A sum of squares for the transverse-field Ising model on a graph of five sites and six bonds

Each site has a spin ½ with Pauli matrices X, Y, Z, and a string is a product of these. Enclose the lowest eigenvalue E₀ of
  H = Z₁Z₂ + Z₁Z₃ + Z₂Z₃ + 2Z₂Z₄ + 2Z₃Z₄ + Z₄Z₅ − 2X₁ − 3X₂ − 3X₃ − 5X₄ − 3X₅

Bounds are rounded outwards (lower ones down, upper ones up). Unless stated otherwise, percentages come from the rounded numbers as printed.

Giving each term its own lowest eigenvalue, E₀ ≥ −24. The aim is to write the energy as a constant plus squares A†A, whose means cannot be negative. H is unchanged by the site permutation (2 3). Average the ground state over the group that this generates, and write ≃ between operators that then have equal means. Then H ≃ 2Z₁Z₂ + Z₂Z₃ + 4Z₂Z₄ + Z₄Z₅ − 2X₁ − 6X₂ − 5X₄ − 3X₅. In A†A, two strings with real coefficients leave a cross term only if they commute, and a relative factor i reverses that. Take
  A₁ = 7 + 2Z₁Z₃ + Z₂Z₃ + 2Z₃Z₄ − 7X₃
    A₁² = 107 + 28Z₁Z₃ + 14Z₂Z₃ + 28Z₃Z₄ − 98X₃ + 4Z₁Z₂ + 8Z₁Z₄ + 4Z₂Z₄ ≃ 107 + 32Z₁Z₂ + 14Z₂Z₃ + 32Z₂Z₄ − 98X₂ + 8Z₁Z₄
  A₂ = 3 + Z₄Z₅ − 3X₅
    A₂² = 19 + 6Z₄Z₅ − 18X₅
  A₃ = 4Z₁ + Z₂ − 4iY₁
    A₃†A₃ = 33 + 8Z₁Z₂ − 32X₁
  A₄ = Z₁ − 2Z₂ − 2Z₃ − 10Z₄ + 9iY₄
    A₄†A₄ = 190 − 4Z₁Z₂ − 4Z₁Z₃ − 20Z₁Z₄ + 8Z₂Z₃ + 40Z₂Z₄ + 40Z₃Z₄ − 180X₄ ≃ 190 − 8Z₁Z₂ − 20Z₁Z₄ + 8Z₂Z₃ + 80Z₂Z₄ − 180X₄
Let W = 2A₁² + 6A₂² + 2A₃†A₃ + A₄†A₄, and compare it with the energy term by term:
operator | coefficient in W | in 36H
Z₁Z₂ | 2·32 + 2·8 − 8 = 72 | 72
Z₂Z₃ | 2·14 + 8 = 36 | 36
Z₂Z₄ | 2·32 + 80 = 144 | 144
Z₄Z₅ | 6·6 = 36 | 36
X₁ | 2·(−32) = −64 | −72
X₂ | 2·(−98) = −196 | −216
X₄ | −180 | −180
X₅ | 6·(−18) = −108 | −108
Z₁Z₄ | 2·8 − 20 = −4 | 0
1 | 2·107 + 6·19 + 2·33 + 190 = 584 | 0
So 36H ≃ W − 584 − 8X₁ − 20X₂ + 4Z₁Z₄. As ⟨W⟩ ≥ 0 and no string's mean exceeds 1 in size, E₀ ≥ (−584 − 8 − 20 − 4)/36 = −154/9 ≥ −17.1112.

For an upper bound, take these blocks side by side (unnormalized, with Z = 1 on ↑):
  |↑⟩ + |↓⟩ on site 1, with ⟨X₁⟩ = 1, ⟨Z₁⟩ = 0
  2|↑↑↑⟩ + 3|↑↑↓⟩ + 3|↑↓↑⟩ + 3|↑↓↓⟩ + 3|↓↑↑⟩ + 3|↓↑↓⟩ + 3|↓↓↑⟩ + 2|↓↓↓⟩ on sites 2, 3 and 4, with ⟨X₂⟩ = ⟨X₃⟩ = ⟨X₄⟩ = 30/31, ⟨Z₂⟩ = ⟨Z₃⟩ = ⟨Z₄⟩ = 0, ⟨Z₂Z₃⟩ = ⟨Z₂Z₄⟩ = ⟨Z₃Z₄⟩ = −5/31
  |↑⟩ + |↓⟩ on site 5, with ⟨X₅⟩ = 1, ⟨Z₅⟩ = 0
A term's mean is the product of its parts' means in the blocks. This gives ⟨H⟩ = −5/31 + 2·(−5/31) + 2·(−5/31) − 2 − 3·(30/31) − 3·(30/31) − 5·(30/31) − 3 = −510/31 ≤ −16.4516.

Hence −17.1112 ≤ E₀ ≤ −16.4516, a gap of 4.0% of the trial energy's depth below the spectrum's mean (at 0). Numerically (uncertified) E₀ ≈ −16.7371, so the lower bound has 57% of the slack. Of the unrounded lower bound's slack in the ground state, in shares rounded to add up, the squares in turn hold 15%, 16%, 10%, 17%, and the leftover terms 42%.